Ground-state energy of soft matter in the plane with the soft-core repulsion 1/(1 + (r/0.65)⁸)

Identical classical particles lie in the plane at mean density 1, with the pair energy v(r) = 1/(1 + (r/0.65)⁸). They may coincide. Bound e₀, the infimum of the energy per particle e over all periodic configurations, with any cell and any number of particles in it.

Bounds are rounded outwards (lower ones down, upper ones up). Unless stated otherwise, gaps come from the printed bounds, and shares of the gap are rounded so that they add up.

Poisson summation gives, for any smooth and rapidly falling radial h,
e = [ĥ(0) − h(0)]/2 + ½ Σ n (v − h)(r) + ½ Σ m ĥ(k),
where n is the mean number of partners at distance r, m ≥ 0 is the Bragg intensity at |k| > 0 (1 for each reciprocal vector of a lattice), and transforms use exp(−2πik·x). The first term is Cohn and Kumar's bound if h ≤ v and ĥ ≥ 0. Numerically v̂(0) = 1.474, and v̂ dips to −0.10 at k = 1.19, so h = v isn't allowed. The triangular crystal has its first Bragg shell at 1.075, and putting that at the dip would take (1.075/1.19)² = 0.82 particles per site.

The best trial crystal from a wider scan, and four of its rivals, with each pair on a site costing v(0) = 1. Both v and e use the unrounded r, and e covers all shells, with the tail bounded.
crystal | per site | first three r (n) on other sites | v(r) | e, at most
triangular | 1 | 1.075 (6), 1.861 (6), 2.149 (6) | 0.0176, 0.000221, 7.00×10⁻⁵ | 0.053760583
square | 1 | 1 (4), 1.414 (4), 2 (4) | 0.0309, 0.00199, 0.000124 | 0.0663
kagome | 1 | 0.931 (4), 1.612 (4), 1.861 (6) | 0.0536, 0.000699, 0.000221 | 0.1095
triangular | 2 | 1.52 (12), 2.632 (12), 3.039 (12) | 0.00112, 1.38×10⁻⁵, 4.38×10⁻⁶ | 0.507
square | 2 | 1.414 (8), 2 (8), 2.828 (8) | 0.00199, 0.000124, 7.78×10⁻⁶ | 0.509

A certificate of degree 3. With x = πr² and y = πk², the transform takes x, x², x³ times e⁻ˣ to 1 − y, 2 − 4y + y², 6 − 18y + 9y² − y³ times e⁻ʸ. So
h = (0.304 + 0.0758x + 0.0497x² − 0.012x³) e⁻ˣ has
ĥ = (0.4072 − 0.0586y − 0.0583y² + 0.012y³) e⁻ʸ.
Interval arithmetic proves h ≤ v and ĥ ≥ 0. It's nearly tight at r = 1.08 (v = 0.01692, h = 0.01688) and k = 1.08 (ĥ = 2.1×10⁻⁶). With ĥ(0) = 0.40720 it gives e₀ ≥ 0.0516.

Higher degrees, verified in the same way, with the best of five widths. Gaps are relative to the upper bound. The shells (uncertified) are the first with a weight over 0.001 in the relaxed optimum, the cheapest n, m ≥ 0 that obey Poisson's formula to that degree. No configuration need have them.
degree | x/πr² | r (n) | k (m) | lower bound | gap | seconds (for that width)
3 | 1 | 1.083 (6.26) | 1.083 (6.26) | 0.05175 | 3.7% | 0.06
7 | 1 | 1.075 (6.03), 1.92 (9.31) | 1.075 (6.03), 1.92 (9.31) | 0.053525 | 0.44% | 0.08
15 | 1 | 1.075 (6), 1.862 (6.03), 2.151 (5.99) | 1.075 (6), 1.862 (6.03) | 0.0537444 | 0.030% | 0.1
27 | 0.5 | 1.075 (6), 1.861 (6), 2.149 (6) | 1.075 (6), 1.861 (6) | 0.053760097 | 0.00090% | 0.3
41 | 0.5 | 1.075 (6), 1.861 (6), 2.149 (6) | 1.075 (6), 1.861 (6) | 0.053760444 | 0.00026% | 0.8
So 0.053760444 ≤ e₀ ≤ 0.053760583.

The gap, from unrounded values, shell by shell in the best trial state:
shell | n or m | share of gap
r = 1.075 | 6 | under 0.1%
r = 1.861 | 6 | under 0.1%
r = 2.149 | 6 | under 0.1%
k = 1.075 | 6 | 0.1%
k = 1.861 | 6 | under 0.1%
k = 2.149 | 6 | under 0.1%
Farther shells supply 99.9%.

The last h also proves e₀ ≥ 0.211319278ρ − 0.157558834 at every density ρ.